Cutting furfural into fragments: lower bounds in the Hubbard model

The molecule is C₅H₄O₂, with the SMILES O=Cc1ccco1. Its seven heavy atoms, numbered in that order, have one π orbital each, and the seven bonds are 1–2–…–7 and 3–7. The Hamiltonian is H = −t Σ hᵢⱼ + Σ εᵢnᵢ + U Σ nᵢ↑nᵢ↓, where hᵢⱼ = Σσ (c†ᵢσ cⱼσ + h.c.) hops along a bond. Here t = 1 and U = 2, so energies are in units of t. The site energy εᵢ is −1 on oxygen 1, −3 on oxygen 7, and 0 elsewhere.

We bound E₀, the lowest energy of this finite lattice model with eight π electrons, using interacting pieces of at most five atoms.

Bounds are rounded outwards (lower ones down, upper ones up). Gaps and percentages come from the printed numbers.

From above, the best determinant found gives −10.083 and a Lanczos vector of spin 0 over 1225 determinants gives E₀ ≤ −10.504, with a hopping energy of −7.93. For a lower bound, put xᵢ = nᵢ − 1 and qᵢ = xᵢ²/2. Since Σxᵢ = 1, the on-site terms equal 2Σqᵢ − x₁ − 3x₇ − 3, and any multiple μ(Σxᵢ − 1) can be subtracted. If H is cut into pieces, E₀ is at least the sum of their lowest eigenvalues, each taken over all electron numbers N and spins S (Anderson's bound).

Start with the pentagons with linking pieces. A linking piece is a bond that those rings miss, with its neighbours if that makes at most six. Each term is shared equally among those of the two pieces that contain it. Here μ = −0.6, which leaves a constant of −3.6.

piece | how many | N, S | energy ≥
−(h₁₂ + h₂₃) − 0.5(h₃₄ + h₃₇) + 2(q₁ + q₂) + q₃ + q₄ + q₇ − 0.4x₁ + 0.6x₂ + 0.3(x₃ + x₄) − 1.2x₇ | 1 | 6, 0 | −3.322
−0.5(h₃₄ + h₃₇) − (h₄₅ + h₅₆ + h₆₇) + q₃ + q₄ + q₇ + 2(q₅ + q₆) + 0.3(x₃ + x₄) + 0.6(x₅ + x₆) − 1.2x₇ | 1 | 5, 1/2 | −4.048

So E₀ ≥ −3.6 − 3.322 − 4.048 = −10.970. The pieces' ground states disagree: ⟨h₃₄⟩ is 0.76 in {3, 4, 5, 6, 7} but 1.45 in {1, 2, 3, 4, 7} (the trial state has 1.33), and ⟨q₇⟩ is 0.312 in {3, 4, 5, 6, 7} but 0.464 in {1, 2, 3, 4, 7} (the trial state has 0.392). Moving a little of a term to the piece where it contributes the higher energy raises the sum.

The next table tunes the shares, then adds a free-electron piece that spans the whole graph (its minimum is −Σ|one-electron levels|), and then lets overlapping pieces trade terms Sᵢ·Sⱼ, xᵢxⱼ and longer hops that cancel in the sum. Each entry has its own tuned μ. A piece that lies inside a larger one is dropped.

pieces | how many | atoms in each | equal | tuned | free piece | trades | gap/hopping energy | seconds
bonds | 7 | 2 | −14.086 | −13.937 | −11.890 | −11.890 | 17% | 1.4
stars (an atom and its neighbours) | 6 | 3–4 | −11.597 | −11.093 | −10.997 | −10.875 | 4.7% | 2.1
connected triples | 8 | 3 | −12.060 | −11.283 | −11.054 | −10.975 | 5.9% | 2.6
pentagons with linking pieces | 2 | 5 | −10.865 | −10.702 | −10.692 | −10.601 | 1.2% | 2.4
connected sets of four | 10 | 4 | −11.693 | −10.881 | −10.842 | −10.664 | 2.0% | 8.0
bonds with all their neighbours | 6 | 4–5 | −11.522 | −10.748 | −10.748 | −10.571 | 0.84% | 6.1

For the bonds with all their neighbours, the three steps remove 76%, 0% and 17% of the equal shares' gap.

Here is a whole certificate on the pentagons with linking pieces, with the shares from the column “trades” rounded. Here μ = 0.09, which leaves a constant of −2.91. A piece's slack is its mean in the trial state less its bound.

piece | copies | N, S | energy ≥ | slack
−0.99h₁₂ − 0.02h₁₃ + 0.02h₁₇ − 0.92h₂₃ − 0.01h₂₄ − 0.1h₂₇ − 0.51h₃₄ − 0.75h₃₇ − 0.3h₄₇ + 2(q₁ + q₂) + 1.66q₃ + 0.1q₄ + 0.57q₇ − 1.09x₁ − 0.11x₂ − 0.4x₃ − 0.13x₄ − 0.81x₇ − 0.1(x₃x₄ + x₃x₇) − 0.11x₄x₇ + 0.03S₃·S₄ − 0.03S₃·S₇ − 0.33S₄·S₇ | 1 | 7, 1/2 | −3.106 | 0.031
−0.4h₃₄ + 0.01h₃₅ − 0.08h₃₆ − 0.27h₃₇ − 0.99h₄₅ − 0.04h₄₆ + 0.12h₄₇ − 1.01h₅₆ − 0.03h₅₇ − 0.81h₆₇ + 0.34q₃ + 1.9q₄ + 2(q₅ + q₆) + 1.43q₇ + 0.21x₃ + 0.07x₄ − 0.09x₅ − 0.04x₆ − 1.93x₇ + 0.1(x₃x₄ + x₃x₇) + 0.11x₄x₇ − 0.03S₃·S₄ + 0.03S₃·S₇ + 0.33S₄·S₇ | 1 | 6, 0 | −3.809 | 0.045
−0.01(h₁₂ + h₃₅ + h₄₅) + 0.02(h₁₃ + h₃₇) − 0.02h₁₇ − 0.08h₂₃ + 0.01(h₂₄ + h₅₆) + 0.1h₂₇ − 0.09h₃₄ + 0.08h₃₆ + 0.04h₄₆ + 0.18h₄₇ + 0.03h₅₇ − 0.19h₆₇ + 0.02x₂ + 0.1x₃ − 0.03x₄ − 0.05x₆ − 0.35x₇ | 1 | free | −0.791 | 0.036

So E₀ ≥ −2.91 − 3.106 − 3.809 − 0.791 = −10.616. The slacks add up to 0.112, which is this certificate's gap, and 40% of that lies in the piece on {3, 4, 5, 6, 7}. The best entry in the table of all the cuts gives −10.571 ≤ E₀ ≤ −10.504.